A sum of squares for an Ising–XXZ model on an open chain of four sites

Each site has a spin ½ with Pauli matrices X, Y, Z, and a string is a product of these. Enclose the lowest eigenvalue E₀ of
  (a) H = −Z₁Z₂ − Z₂Z₃ − Z₃Z₄ + X₂X₃ + Y₂Y₃
  (b) H = −2Z₁Z₂ − Z₂Z₃ − Z₃Z₄ + 4X₃X₄ + 4Y₃Y₄ + X₁X₂ + Y₁Y₂
  (c) H = −Z₁Z₂ − Z₂Z₃ − Z₃Z₄ + 2X₃X₄ + 2Y₃Y₄ + 2X₁X₂ + 2Y₁Y₂

Bounds are rounded outwards (lower ones down, upper ones up). Unless stated otherwise, percentages come from the rounded numbers as printed.

(a) Giving each term its own lowest eigenvalue, E₀ ≥ −5. The aim is to write the energy as a constant plus squares A†A, whose means cannot be negative. H is unchanged by the site permutation (1 4)(2 3). Average the ground state over the group that this generates, and write ≃ between operators that then have equal means. Then H ≃ −2Z₁Z₂ − Z₂Z₃ + X₂X₃ + Y₂Y₃. In A†A, two strings with real coefficients leave a cross term only if they commute, and a relative factor i reverses that. Take
  A₁ = 1 − Z₂Z₃ + Y₂Y₃ − iY₂X₃Z₄
    A₁†A₁ = 4 − 2Z₂Z₃ + 2Y₂Y₃ + 2X₂X₃ − 2Z₃Z₄ ≃ 4 − 2Z₂Z₃ + 2Y₂Y₃ + 2X₂X₃ − 2Z₁Z₂
Let W = A₁†A₁, and compare it with the energy term by term:
operator | coefficient in W | in 2H
Z₁Z₂ | −2 | −4
Z₂Z₃ | −2 | −2
X₂X₃ | 2 | 2
Y₂Y₃ | 2 | 2
1 | 4 | 0
So 2H ≃ W − 4 − 2Z₁Z₂. As ⟨W⟩ ≥ 0 and no string's mean exceeds 1 in size, E₀ ≥ (−4 − 2)/2 = −3.

For an upper bound, take the uniform mixture with Z₁Z₂ = Z₂Z₃ = Z₃Z₄ = 1. Only products of the fixed strings have nonzero means, so ⟨X₂X₃⟩ = ⟨Y₂Y₃⟩ = 0. This gives ⟨H⟩ = −1 − 1 − 1 = −3. The bounds meet, so E₀ = −3.

(b) Term by term, E₀ ≥ −14. Take
  A₁ = Z₃Z₄ + 4iZ₂Y₃X₄ − 4iZ₂X₃Y₄ − 8Z₂Z₄
    A₁†A₁ = 97 − 16Z₂Z₃ − 32Z₃Z₄ + 64Y₃Y₄ + 64X₃X₄
  A₂ = Y₁ + Y₂ − iZ₁X₂ − iX₁Z₂
    A₂†A₂ = 4 + 4Y₁Y₂ + 4X₁X₂ − 4Z₁Z₂
Let W = A₁†A₁ + 4A₂†A₂:
operator | in W | in 16H
Z₁Z₂ | 4·(−4) = −16 | −32
Z₂Z₃ | −16 | −16
Z₃Z₄ | −32 | −16
X₃X₄ | 64 | 64
Y₃Y₄ | 64 | 64
X₁X₂ | 4·4 = 16 | 16
Y₁Y₂ | 4·4 = 16 | 16
1 | 97 + 4·4 = 113 | 0
So 16H = W − 113 − 16Z₁Z₂ + 16Z₃Z₄. Thus E₀ ≥ (−113 − 16 − 16)/16 = −145/16 = −9.0625.

For an upper bound, take these blocks side by side (unnormalized, with Z = 1 on ↑):
  |↑↑⟩ on sites 1 and 2, with ⟨Z₂⟩ = ⟨Z₁Z₂⟩ = 1, ⟨X₁X₂⟩ = ⟨Y₁Y₂⟩ = 0
  7|↑↓⟩ − 6|↓↑⟩ on sites 3 and 4, with ⟨Z₃⟩ = 13/85, ⟨X₃X₄⟩ = ⟨Y₃Y₄⟩ = −84/85, ⟨Z₃Z₄⟩ = −1
A term's mean is the product of its parts' means in the blocks. This gives ⟨H⟩ = −2 − 13/85 + 1 + 4·(−84/85) + 4·(−84/85) = −154/17 ≤ −9.0588.

Hence −9.0625 ≤ E₀ ≤ −9.0588, a gap of 0.041% of the trial energy's depth below the spectrum's mean (at 0). Numerically (uncertified) E₀ ≈ −9.06226, so the upper bound has 94% of the slack. Of the unrounded lower bound's slack in the ground state, in shares rounded to add up, the squares in turn hold 100%, 0%, and the leftover terms 0%.

(c) Term by term, E₀ ≥ −11. H is unchanged by the site permutation (1 4)(2 3). Average the ground state over the group that this generates, and write ≃ between operators that then have equal means. Then H ≃ −2Z₁Z₂ − Z₂Z₃ + 4X₁X₂ + 4Y₁Y₂. Take
  A₁ = Z₂ − 8Z₃ − 4iY₃X₄ + 4iX₃Y₄
    A₁†A₁ = 97 − 16Z₂Z₃ + 64X₃X₄ + 64Y₃Y₄ − 32Z₃Z₄ ≃ 97 − 16Z₂Z₃ + 64X₁X₂ + 64Y₁Y₂ − 32Z₁Z₂
Let W = A₁†A₁:
operator | in W | in 16H
Z₁Z₂ | −32 | −32
Z₂Z₃ | −16 | −16
X₁X₂ | 64 | 64
Y₁Y₂ | 64 | 64
1 | 97 | 0
So 16H ≃ W − 97. As ⟨W⟩ ≥ 0, E₀ ≥ −97/16 = −6.0625.

For an upper bound, take the state with X₁X₂ = Y₁Y₂ = X₃X₄ = Y₃Y₄ = −1. Then ⟨Z₁Z₂⟩ = ⟨Z₃Z₄⟩ = −1, ⟨Z₂Z₃⟩ = 0. This gives ⟨H⟩ = 1 + 1 + 2·(−1) + 2·(−1) + 2·(−1) + 2·(−1) = −6.

Hence −6.0625 ≤ E₀ ≤ −6, a gap of 1.0% of the trial energy's depth below the spectrum's mean (at 0). Numerically E₀ ≈ −6.0623, so the upper bound has over 99% of the slack.